Ising model on the square lattice, with J₁, J₃, J₄, J₅, J₆ and h

The infinite square lattice consists of the integer points (x, y), with metric R² = x² + y². Each site has a spin σ = ±1, and H = Σ J σᵢσⱼ − Σ h σᵢ, counting each pair once, with couplings labelled by symmetry class.

class | R² | example | pairs per site
1 | 1 | (0,0) to (1,0) | 2
3 | 4 | (0,0) to (2,0) | 2
4 | 5 | (0,0) to (2,1) | 4
5 | 8 | (0,0) to (2,2) | 2
6 | 9 | (0,0) to (3,0) | 2

Bound the ground-state energy per site, E₀, for (J₁, J₃, J₄, J₅, J₆, h) = (5, 1, 1, 1, 1, 32), (−8, −1, 1, 2, 1, 5), (3, 1, 1, 1, 1, 18) and (3, 1, 1, 1, −1, 20).

With spatial averages M = ⟨σ⟩ and C = ⟨σᵢσⱼ⟩, the energy per site is E = 2J₁C₁ + 2J₃C₃ + 4J₄C₄ + 2J₅C₅ + 2J₆C₆ − hM. An inequality that holds in every state of a small cluster can be averaged over all the cluster's symmetry images. That makes it a linear constraint on these moments in any configuration, periodic or not. Below, a, b, c, … are the values on a cluster's sites, in order, and brackets give the classes of their pairs. Each step adds a constraint that the last optimum violates, and minimizes E again. The steps were picked from a wider search, with the final certificate known.

For (5, 1, 1, 1, 1, 32), E = −32M + 10C₁ + 2C₃ + 4C₄ + 2C₅ + 2C₆. Term by term, E ≥ −52 at the moments (M, C₁, C₃, C₄, C₅, C₆) = (1, −1, −1, −1, −1, −1).
On the pair a (0,0), b (1,0) [in class 1], L₁ = ⟨(1−a)(1−b)⟩ = 1 − 2M + C₁ ≥ 0. It was −2 at the last optimum; now linear programming gives E ≥ −32 at (1, 1, −1, −1, −1, −1).
On (0,0), (2,1) [in class 4], L₂ = ⟨(1−a)(1−b)⟩ = 1 − 2M + C₄ ≥ 0. It was −2; now E ≥ −24 at (1, 1, −1, 1, −1, −1).
On (0,0), (3,0) [in class 6], L₃ = ⟨(1−a)(1−b)⟩ = 1 − 2M + C₆ ≥ 0. It was −2; now E ≥ −20 at (1, 1, −1, 1, −1, 1).
On (0,0), (2,2) [in class 5], L₄ = ⟨(1−a)(1−b)⟩ = 1 − 2M + C₅ ≥ 0. It was −2, but (0, −1, −1, −1, −1, −1) still reaches −20.
On the triangle a (0,0), b (2,0), c (1,2) [ab in class 3; ac, bc in 4], ⟨(a+b+c)²⟩ = 3 + 2C₃ + 4C₄ ≥ 1, as the sum is odd, so L₅ = 1 + C₃ + 2C₄ ≥ 0. It was −2; now E ≥ −18 at (1/2, 0, −1, 0, 0, 0).
On (0,0), (2,0) [in class 3], L₆ = ⟨(1−a)(1−b)⟩ = 1 − 2M + C₃ ≥ 0. It was −1; now E ≥ −52/3 at (1/3, −1/3, −1/3, −1/3, −1/3, −1/3).
On a (−1,0), b (0,0), c (1,0), d (0,2) [ab, bc in 1; ac, bd in 3; ad, cd in 4], ⟨(a+b+c+d−1)²⟩ = 5 − 8M + 4C₁ + 4C₃ + 4C₄ ≥ 1, so L₇ = 1 − 2M + C₁ + C₃ + C₄ ≥ 0. It was −2/3; now E ≥ −16 at (1/2, 0, 0, 0, 0, 0).
On a (−1,0), b (0,0), c (2,0), d (0,2), e (1,2) [ab, de in 1; bc, bd in 3; ad, be, ce in 4; ae, cd in 5; ac in 6], ⟨(a+b+c+d+e−2)²⟩ = 9 − 20M + 4C₁ + 4C₃ + 6C₄ + 4C₅ + 2C₆ ≥ 1, so L₈ = 4 − 10M + 2C₁ + 2C₃ + 3C₄ + 2C₅ + C₆ ≥ 0. It was −1; now E ≥ −76/5 at (3/5, 1/5, 1/5, 1/5, 1/5, 1/5).
On a (−1,0), b (0,0), c (1,0), d (2,0), e (0,2), f (1,2) [ab, bc, cd, ef in 1; ac, bd, be, cf in 3; ae, bf, ce, df in 4; af, de in 5; ad in 6], ⟨(a+b+c+d+e+f−3)²⟩ = 15 − 36M + 8C₁ + 8C₃ + 8C₄ + 4C₅ + 2C₆ ≥ 1, so L₉ = 7 − 18M + 4C₁ + 4C₃ + 4C₄ + 2C₅ + C₆ ≥ 0. It was −4/5; now E ≥ −15 at (1/2, 0, 1/2, 0, 0, 0).
The certificate is E + 15 = 8L₁ + (3/2)L₂ + (5/4)L₃ + (1/2)L₄ + (1/2)L₈ + (1/4)L₉, in which no term is negative. From above, a search of periodic cells suggests σ = −1 only at (0,0), (1,3), with periods (2,0), (0,4) (8-site cell). Per cell 8 of 16, 4 of 16, 16 of 32, 8 of 16 and 8 of 16 pairs are antiparallel, which matches the optimum, so E₀ = −15.
Relative to the ordering energy (a uniformly random configuration’s energy minus this one’s), 15, the gap went 247%, 113%, 60%, 33%, 33%, 20%, 16%, 6.7%, 1.3%, 0, and dropping one constraint reopens it to 67% (L₁), 6.7% (L₂), 12% (L₃), 6.7% (L₄), 6.7% (L₈) or 1.3% (L₉). For general couplings the multipliers are 2J₁ − 2J₃ on L₁, (8J₄ + h − 4J₁ − 6J₃ − 4J₅ − 4J₆)/4 on L₂, (12J₆ + h − 4J₁ − 2J₃ − 8J₄ − 4J₅)/8 on L₃, (4J₅ + h − 4J₁ − 2J₃ − 8J₄ − 4J₆)/4 on L₄, (4J₁ − 2J₃ + 8J₄ + 4J₅ + 4J₆ − h)/4 on L₈ and (6J₃ + h − 4J₁ − 8J₄ − 4J₅ − 4J₆)/8 on L₉. Varying J₆ alone, the proof holds for 1/2 ≤ J₆ ≤ 3/2.

For (−8, −1, 1, 2, 1, 5), E = −5M − 16C₁ − 2C₃ + 4C₄ + 4C₅ + 2C₆. With L₁ to L₉, E ≥ −28 at (0, 1, 1, −1, −1, −1).
On (0,0), (2,0), (0,1) [ac in 1; ab in 3; bc in 4], (b+c−a)² ≥ 1 gives L₁₀ = 1 − C₁ − C₃ + C₄ ≥ 0. It was −2; now E ≥ −68/3 at (0, 1, −1/3, −1/3, −1, −1).
On (0,0), (1,0), (2,0) [ab, bc in 1; ac in 3], (a−b+c)² ≥ 1 gives L₁₁ = 1 − 2C₁ + C₃ ≥ 0. It was −4/3; now E ≥ −20 at (0, 1, 1, 1, −1, −1).
On (0,0), (1,0), (3,0) [ab in 1; bc in 3; ac in 6], (a−b+c)² ≥ 1 gives L₁₂ = 1 − C₁ − C₃ + C₆ ≥ 0. It was −2; now E ≥ −16 at (0, 1, 1, 1, −1, 1).
On (0,0), (1,0), (2,2) [ab in 1; bc in 4; ac in 5], (a−b+c)² ≥ 1 gives L₁₃ = 1 − C₁ − C₄ + C₅ ≥ 0. It was −2; now E ≥ −15 at (0, 1/2, 0, −1/2, −1, −1/2).
On (0,0), (3,0), (1,2) [ac in 4; bc in 5; ab in 6], (a+b+c)² ≥ 1 gives L₁₄ = 1 + C₄ + C₅ + C₆ ≥ 0. It was −1; now E ≥ −73/5 at (1/5, 3/5, 1/5, −1/5, −3/5, −1/5).
On a (−2,0), b (0,0), c (1,0), d (0,2) [bc in 1; ab, bd in 3; cd in 4; ad in 5; ac in 6], ⟨(a−b+c+d−1)²⟩ = 5 − 4M − 2C₁ − 4C₃ + 2C₄ + 2C₅ + 2C₆ ≥ 1, so L₁₅ = 2 − 2M − C₁ − 2C₃ + C₄ + C₅ + C₆ ≥ 0. It was −2/5; now E ≥ −125/9 at (1/9, 5/9, 1/9, −1/3, −7/9, 1/9).
On a (0,−2), b (−2,0), c (1,0), d (2,0), e (0,2), add these lines, whose means follow the arrows:
  −(a + b + d + e) → −4M
  −2cd → −2C₁
  ab + ad + be + de → 4C₅
  2bc → 2C₆
  ae − bd → 0, in a further class 9, with R² = 16
Over 2⁵ states the least sum is −4, so L₁₆ = 2 − 2M − C₁ + 2C₅ + C₆ ≥ 0. It was −2/9; now E ≥ −69/5 at (1/5, 3/5, 1/5, −1/5, −3/5, 1/5).
The certificate is E + 69/5 = (1/2)L₄ + (7/2)L₁₀ + (47/10)L₁₁ + (11/10)L₁₃ + (8/5)L₁₅ + (2/5)L₁₆. Take σ = −1 only where y ≡ 0, 1 mod 5 (5-site cell). Per cell 2 of 10, 4 of 10, 12 of 20, 8 of 10 and 4 of 10 pairs are antiparallel, which matches the optimum, so E₀ = −69/5.
Relative to the ordering energy, 69/5, the gap went 103%, 64%, 45%, 16%, 8.7%, 5.8%, 0.64%, 0, and dropping one constraint reopens it to 1.4% (L₄), 38% (L₁₀), 38% (L₁₁), 16% (L₁₃), 3.9% (L₁₅) or 0.64% (L₁₆). The simpler choice of σ = +1 everywhere has moments (1, 1, 1, 1, 1, 1), so the certificate's nonzero term is L₁₆ = 2, and it lies (2/5)·2 = 4/5 above the lower bound.

For (3, 1, 1, 1, 1, 18), E = −18M + 6C₁ + 2C₃ + 4C₄ + 2C₅ + 2C₆. With L₁ to L₁₆, E ≥ −46/5 at (1/5, −3/5, 3/5, −3/5, 1/5, −3/5).
On a (−1,0), b (2,0), c (0,2), d (1,2) [cd in 1; ac, bd in 4; ad, bc in 5; ab in 6], ⟨(a+b+c+d−1)²⟩ = 5 − 8M + 2C₁ + 4C₄ + 4C₅ + 2C₆ ≥ 1, so L₁₇ = 2 − 4M + C₁ + 2C₄ + 2C₅ + C₆ ≥ 0. It was −4/5; now E ≥ −26/3 at (1/3, −1/3, 1/3, −1/3, 1/3, −1/3).
On a (0,0), b (2,0), c (0,1), d (2,1), e (0,2), f (2,2), add:
  −3(a + b + e + f) − 5(c + d) → −22M
  2(ac + bd + ce + df) → 8C₁
  3cd + ab + ae + bf + ef → 7C₃
  2(ad + bc + cf + de) → 8C₄
  af + be → 2C₅
Over 2⁶ states the least sum is −9, so L₁₈ = 9 − 22M + 8C₁ + 7C₃ + 8C₄ + 2C₅ ≥ 0. It was −2/3; now E ≥ −17/2 at (1/4, −1/2, 1/2, −1/2, 1/2, −1/2).
The certificate is E + 17/2 = 3L₁ + (1/4)L₂ + (5/4)L₃ + (1/4)L₇ + (3/4)L₁₇ + (1/4)L₁₈. Take σ = −1 only at (0,0), (2,0), (3,1), (2,2), (1,3), (3,3), with periods (4,0), (0,4) (16-site 4×4 cell). Per cell 24 of 32, 8 of 32, 48 of 64, 8 of 32 and 24 of 32 pairs are antiparallel, which matches the optimum, so E₀ = −17/2.
Relative to the ordering energy, 17/2, the gap went 8.2%, 2.0%, 0, and dropping one constraint reopens it to 30% (L₁), 0.84% (L₂), 9.8% (L₃), 0.53% (L₇), 6.9% (L₁₇) or 2.0% (L₁₈). As C₅ = 1/2 − (1/2)L₁ − (3/4)L₂ − (1/4)L₃ − (7/4)L₇ + (1/4)L₁₇ + (1/4)L₁₈, any configuration within ε of E₀ has 1/2 − 7ε ≤ C₅ ≤ 1/2 + ε.

For (3, 1, 1, 1, −1, 20), E = −20M + 6C₁ + 2C₃ + 4C₄ + 2C₅ − 2C₆. With L₁ to L₁₈, E ≥ −80/7 at (11/21, 1/21, 5/21, 1/21, 1/21, 1).
On a (−1,0), b (0,0), c (1,0), d (2,0), e (0,2), f (1,2), g (2,2), add:
  −a − 2d − 3(b + c + e + f + g) → −18M
  ab + bc + cd + ef + fg → 5C₁
  be + cf + dg + eg → 4C₃
  bf + ce + cg → 3C₄
  af + bg + de → 3C₅
  −ad → −C₆
Over 2⁷ states the least sum is −8, so L₁₉ = 8 − 18M + 5C₁ + 4C₃ + 3C₄ + 3C₅ − C₆ ≥ 0. It was −20/21; now E ≥ −760/67 at (21/67, −25/67, 43/67, −25/67, −21/67, 1).
On a (0,−2), b (−1,0), c (0,0), d (1,0), e (2,0), f (0,1), add:
  f − (a + d + e) → −2M
  bc + cf + de → 3C₁
  −(ac + ce) → −2C₃
  ad − ab − 2ef → −2C₄
  2ae → 2C₅
  −be − 2af → −3C₆
  bf − df → 0, in a further class 2, with R² = 2
Over 2⁶ states the least sum is −4, so L₂₀ = 4 − 2M + 3C₁ − 2C₃ − 2C₄ + 2C₅ − 3C₆ ≥ 0. It was −128/67; now E ≥ −120/11 at (5/11, −1/11, 3/11, −1/11, 3/11, 1).
On a (0,0), b (1,0), c (2,0), d (−1,1), e (0,1), f (2,1), g (0,2), k (1,2), l (2,2), add:
  −2f − 3d − 5(a + b + c + e + g + k + l) → −40M
  2de + ab + ae + bc + cf + eg + fl + gk + kl → 10C₁
  ac + ag + bk + cl + gl − ef → 4C₃
  2(bd + dk) + af + ak + bg + bl + ce + ck + el + fg → 12C₄
  al + cg → 2C₅
  −3df → −3C₆
  be + ek − (bf + fk) → 0, in class 2
Over 2⁹ states the least sum is −19, so L₂₁ = 19 − 40M + 10C₁ + 4C₃ + 12C₄ + 2C₅ − 3C₆ ≥ 0. It was −28/11; now E ≥ −420/41 at (51/82, 10/41, 10/41, 16/41, 10/41, 37/41).
On the sites of L₁₄, (b+c−a)² ≥ 1 gives L₂₂ = 1 − C₄ + C₅ − C₆ ≥ 0. It was −2/41; now E ≥ −92/9 at (16/27, 5/27, 7/27, 1/3, 5/27, 23/27).
The certificate is E + 92/9 = (11/9)L₁ + (2/9)L₁₉ + (1/9)L₂₀ + (1/3)L₂₁ + (4/9)L₂₂. Take σ = −1 only at (0,0), (2,2), with periods (3,0), (0,3) (9-site 3×3 cell). Per cell 8 of 18, 8 of 18, 12 of 36, 6 of 18 and 0 of 18 pairs are antiparallel, and the moments are (5/9, 1/9, 1/9, 1/3, 1/3, 1), so E₀ = −92/9.
Relative to the ordering energy, 92/9, the gap went 12%, 11%, 6.7%, 0.21%, 0, and dropping one constraint reopens it to 5.9% (L₁), 1.8% (L₁₉), 1.7% (L₂₀), 6.7% (L₂₁) or 0.21% (L₂₂). The simpler choice of σ = −1 only where x − y ≡ 0 mod 3 (3-site cell) has moments (1/3, −1/3, −1/3, 1/3, 1/3, 1), so the certificate's nonzero term is L₂₁ = 8/3, and it lies (1/3)·(8/3) = 8/9 above the lower bound.

The searches whose results were kept took 1 s.